Local energies for the quantum Fredrickson–Andersen model on the complete bipartite graph of 3 + 3 sites

The bonds ⟨ij⟩ are 1–4, 1–5, 1–6, 2–4, 2–5, 2–6, 3–4, 3–5, 3–6. Each site is 0 or 1 (excited, at energy δ), and at least one is excited. A site flips with amplitude −g times its number of excited neighbours. Enclose the lowest eigenvalue E₀ for
  (a) g = 1; δ = 2
  (b) g = 1; δ = 1
  (c) g = 3; δ = 1

Bounds are rounded outwards (lower ones down, upper ones up). Percentages come from the rounded numbers as printed.

(a) No off-diagonal element is positive, so by Perron–Frobenius some ground state is nonnegative and has every symmetry. Up to the site permutations (1 4 2 5 3 6) and (1 2), the amplitudes (with their weights) are ψ₁ on 100000 (6), ψ₂ on 110000 (6), ψ₃ on 100100 (9), ψ₄ on 111000 (2), ψ₅ on 110100 (18), ψ₆ on 111100 (6), ψ₇ on 110110 (9), ψ₈ on 111110 (6), ψ₉ on 111111 (1). The weight w counts the configurations that share an amplitude. H is symmetric for the squared norm Σ wψ², and ⟨H⟩ = Σ wψ(Hψ)/Σ wψ². On the amplitudes, H acts as
  (Hψ)₁ = 2ψ₁ − 3ψ₃
  (Hψ)₂ = 4ψ₂ − 6ψ₅
  (Hψ)₃ = −2ψ₁ + 4ψ₃ − 4ψ₅
  (Hψ)₄ = 6ψ₄ − 9ψ₆
  (Hψ)₅ = −2ψ₂ − 2ψ₃ + 6ψ₅ − ψ₆ − 4ψ₇
  (Hψ)₆ = −3ψ₄ − 3ψ₅ + 8ψ₆ − 6ψ₈
  (Hψ)₇ = −8ψ₅ + 8ψ₇ − 4ψ₈
  (Hψ)₈ = −6ψ₆ − 6ψ₇ + 10ψ₈ − 3ψ₉
  (Hψ)₉ = −18ψ₈ + 12ψ₉
The row sums are −1, −2, −2, −3, −3, −4, −4, −5, −6, so E₀ ≥ −6 (Gershgorin).

For any positive ψ, the lowest level is a weighted average of the entry-by-entry ratios Hψ/ψ, as the overlap of ψ with that nonnegative ground state shows. So the least ratio is a lower bound (Barta), while ⟨H⟩ is an upper bound. ψ = (1, 3, 2, 5, 3, 5, 4, 5, 6) gives Hψ = (−4, −6, −6, −15, −13, −14, −12, −22, −18), with ratios of about −4, −2, −3, −3, −4.33, −2.8, −3, −4.4, −3. The least gives E₀ ≥ −22/5 = −4.4, and ⟨H⟩ = (−24 − 108 − 108 − 150 − 702 − 420 − 432 − 660 − 108)/(6 + 54 + 36 + 50 + 162 + 150 + 144 + 150 + 36) = −678/197 ≤ −3.4416.

ψ = (3, 7, 5, 12, 8, 12, 10, 13, 15) gives Hψ = (−9, −20, −18, −36, −28, −42, −36, −47, −54), with ratios of about −3, −2.86, −3.6, −3, −3.5, −3.5, −3.6, −3.62, −3.6. The least gives E₀ ≥ −47/13 ≥ −3.6154, and ⟨H⟩ = (−162 − 840 − 810 − 864 − 4032 − 3024 − 3240 − 3666 − 810)/(54 + 294 + 225 + 288 + 1152 + 864 + 900 + 1014 + 225) = −727/209 ≤ −3.4784.

Hence −3.6154 ≤ E₀ ≤ −3.4784, a gap of 2.5% of the trial energy's depth below the best unsymmetrized configuration (at 2). Numerically (uncertified) E₀ ≈ −3.4848, so the lower bound has 95% of the slack.

(b) Now
  (Hψ)₁ = ψ₁ − 3ψ₃
  (Hψ)₂ = 2ψ₂ − 6ψ₅
  (Hψ)₃ = −2ψ₁ + 2ψ₃ − 4ψ₅
  (Hψ)₄ = 3ψ₄ − 9ψ₆
  (Hψ)₅ = −2ψ₂ − 2ψ₃ + 3ψ₅ − ψ₆ − 4ψ₇
  (Hψ)₆ = −3ψ₄ − 3ψ₅ + 4ψ₆ − 6ψ₈
  (Hψ)₇ = −8ψ₅ + 4ψ₇ − 4ψ₈
  (Hψ)₈ = −6ψ₆ − 6ψ₇ + 5ψ₈ − 3ψ₉
  (Hψ)₉ = −18ψ₈ + 6ψ₉
The row sums are −2, −4, −4, −6, −6, −8, −8, −10, −12, so E₀ ≥ −12.

ψ = (1, 2, 1, 3, 2, 3, 3, 4, 5) gives Hψ = (−2, −8, −8, −18, −15, −27, −20, −31, −42), with ratios of about −2, −4, −8, −6, −7.5, −9, −6.67, −7.75, −8.4. The least gives E₀ ≥ −9, and ⟨H⟩ = (−12 − 96 − 72 − 108 − 540 − 486 − 540 − 744 − 210)/(6 + 24 + 9 + 18 + 72 + 54 + 81 + 96 + 25) = −2808/385 ≤ −7.2935.

ψ = (2, 5, 4, 10, 7, 12, 10, 15, 20) gives Hψ = (−10, −32, −24, −78, −49, −93, −76, −117, −150), with ratios −5, −6.4, −6, −7.8, −7, −7.75, −7.6, −7.8, −7.5. The least gives E₀ ≥ −39/5 = −7.8, and ⟨H⟩ = (−120 − 960 − 864 − 1560 − 6174 − 6696 − 6840 − 10530 − 3000)/(24 + 150 + 144 + 200 + 882 + 864 + 900 + 1350 + 400) = −6124/819 ≤ −7.4774.

Hence −7.8 ≤ E₀ ≤ −7.4774, a gap of 3.8% of the trial energy's depth below the best unsymmetrized configuration (at 1). Numerically E₀ ≈ −7.5218, so the lower bound has 86% of the slack.

(c) Now
  (Hψ)₁ = ψ₁ − 9ψ₃
  (Hψ)₂ = 2ψ₂ − 18ψ₅
  (Hψ)₃ = −6ψ₁ + 2ψ₃ − 12ψ₅
  (Hψ)₄ = 3ψ₄ − 27ψ₆
  (Hψ)₅ = −6ψ₂ − 6ψ₃ + 3ψ₅ − 3ψ₆ − 12ψ₇
  (Hψ)₆ = −9ψ₄ − 9ψ₅ + 4ψ₆ − 18ψ₈
  (Hψ)₇ = −24ψ₅ + 4ψ₇ − 12ψ₈
  (Hψ)₈ = −18ψ₆ − 18ψ₇ + 5ψ₈ − 9ψ₉
  (Hψ)₉ = −54ψ₈ + 6ψ₉
The row sums are −8, −16, −16, −24, −24, −32, −32, −40, −48, so E₀ ≥ −48.

ψ = (1, 1, 1, 3, 2, 3, 3, 4, 6) gives Hψ = (−8, −34, −28, −72, −51, −105, −84, −142, −180), with ratios −8, −34, −28, −24, −25.5, −35, −28, −35.5, −30. The least gives E₀ ≥ −71/2 = −35.5, and ⟨H⟩ = (−48 − 204 − 252 − 432 − 1836 − 1890 − 2268 − 3408 − 1080)/(6 + 6 + 9 + 18 + 72 + 54 + 81 + 96 + 36) = −1903/63 ≤ −30.2063.

ψ = (1, 2, 2, 6, 3, 7, 5, 9, 13) gives Hψ = (−17, −50, −38, −171, −96, −215, −160, −288, −408), with ratios of about −17, −25, −19, −28.5, −32, −30.71, −32, −32, −31.38. The least gives E₀ ≥ −32, and ⟨H⟩ = (−102 − 600 − 684 − 2052 − 5184 − 9030 − 7200 − 15552 − 5304)/(6 + 24 + 36 + 72 + 162 + 294 + 225 + 486 + 169) ≤ −31.0094.

Hence −32 ≤ E₀ ≤ −31.0094, a gap of 3.1% of the trial energy's depth below the best unsymmetrized configuration (at 1). Numerically E₀ ≈ −31.2322, so the lower bound has 78% of the slack.